Testing the harmonic approximation for a quartic single well

(a) A particle on the line has H = −d²/dx² + V with V = 2x⁴ − x³ (ħ²/2m = 1). E₀ is its lowest energy. Let C be the estimate of E₀ from the harmonic approximation at the minimum of V. Prove or refute the claim E₀ ≥ C.
(b) As in (a), with V = 4x⁴ − x³.

Bounds are rounded outwards (lower ones down, upper ones up), and in the proof C is rounded towards E₀. Gaps and percentages come from the rounded numbers as printed.

(a) V has its least value −27/2048 at x = 3/8, where its second derivative in x is 9/8. So C = −27/2048 + (3/4) = 1509/2048 < 0.737.

For real W(x), integrating ‖ψ′ + Wψ‖² by parts gives H = A†A + U, with A = d/dx + W and U = V + W′ − W². As A†A ≥ 0, E₀ ≥ inf U, and a number lies under U if the difference can be written with no negative term. With W = bx + a, U = 2x⁴ − x³ − b²x² − 2abx + b − a², and inf U is largest near a = −0.164 and b = 1.21. For W = 4x/3 − 1/6,
  W′ = 4/3 and W² = 16x²/9 − 4x/9 + 1/36
  U = 2x⁴ − x³ − 16x²/9 + 4x/9 + 47/36
  U − 13/16 = 2x⁴ − x³ − 16x²/9 + 4x/9 + 71/144 = (x − 5/6)²[2(x + 7/12)² + 13/456] + (1/76)(x + 2/9)² ≥ 0
so E₀ ≥ 13/16 > 0.812. That exceeds C, so the claim is true here.

Upper bound. The mean energy of any trial state is at least E₀. Take ψ = φ = e^(−5(x − 1/6)²/6), so that ψ′/φ = 5/18 − 5x/3. Averaging over the normalized φ², x is Gaussian with mean 1/6 and variance 3/10, so ⟨x⟩ = 1/6, ⟨x²⟩ = 59/180, ⟨x³⟩ = 167/1080 and ⟨x⁴⟩ = 10393/32400. Then
  kinetic = ⟨25x²/9 − 25x/27 + 25/324⟩ = 295/324 − 25/162 + 25/324 = 5/6
  potential = ⟨2x⁴ − x³⟩ = 10393/16200 − 167/1080 = 986/2025
and E₀ ≤ 5/6 + 986/2025 = 5347/4050 < 1.321.

So 0.812 ≤ E₀ ≤ 1.321, a gap of 39% of the zero-point energy (1.29). Numerically (uncertified) E₀ ≈ 1.2799. On the same scale the lower bound misses it by 36%, and the upper by 3.2%. C ≈ 0.7368 lies below the numerical E₀ by 42% of that scale.

(b) V has its least value −27/16384 at x = 3/16, where its second derivative in x is 9/16. So C = −27/16384 + √(9/32) = 3√2/8 − 27/16384 < 0.529.

With W = ax, U = 4x⁴ − x³ − a²x² + a, and inf U is largest near a = 1.40. For W = x,
  W′ = 1 and W² = x²
  U = 4x⁴ − x³ − x² + 1
  U − 5/6 = 4x⁴ − x³ − x² + 1/6 = 4(x² − x/8 − 1/6)² + (1/8)(x − 2/3)² + 7x²/48 ≥ 0
so E₀ ≥ 5/6 > 0.833. That exceeds C, so the claim is true here.

Upper bound. Take ψ = φ = e^(−5(x − 1/20)²/4), so that ψ′/φ = 1/8 − 5x/2. Averaging over the normalized φ², x is Gaussian with mean 1/20 and variance 1/5, so ⟨x⟩ = 1/20, ⟨x²⟩ = 81/400, ⟨x³⟩ = 241/8000 and ⟨x⁴⟩ = 19681/160000. Then
  kinetic = ⟨25x²/4 − 5x/8 + 1/64⟩ = 81/64 − 1/32 + 1/64 = 5/4
  potential = ⟨4x⁴ − x³⟩ = 19681/40000 − 241/8000 = 4619/10000
and E₀ ≤ 5/4 + 4619/10000 = 17119/10000 < 1.712.

So 0.833 ≤ E₀ ≤ 1.712, a gap of 53% of the zero-point energy (1.66). Numerically (uncertified) E₀ ≈ 1.6616. On the same scale the lower bound misses it by 50%, and the upper by 3.0%. C ≈ 0.5287 lies below the numerical E₀ by 68% of that scale.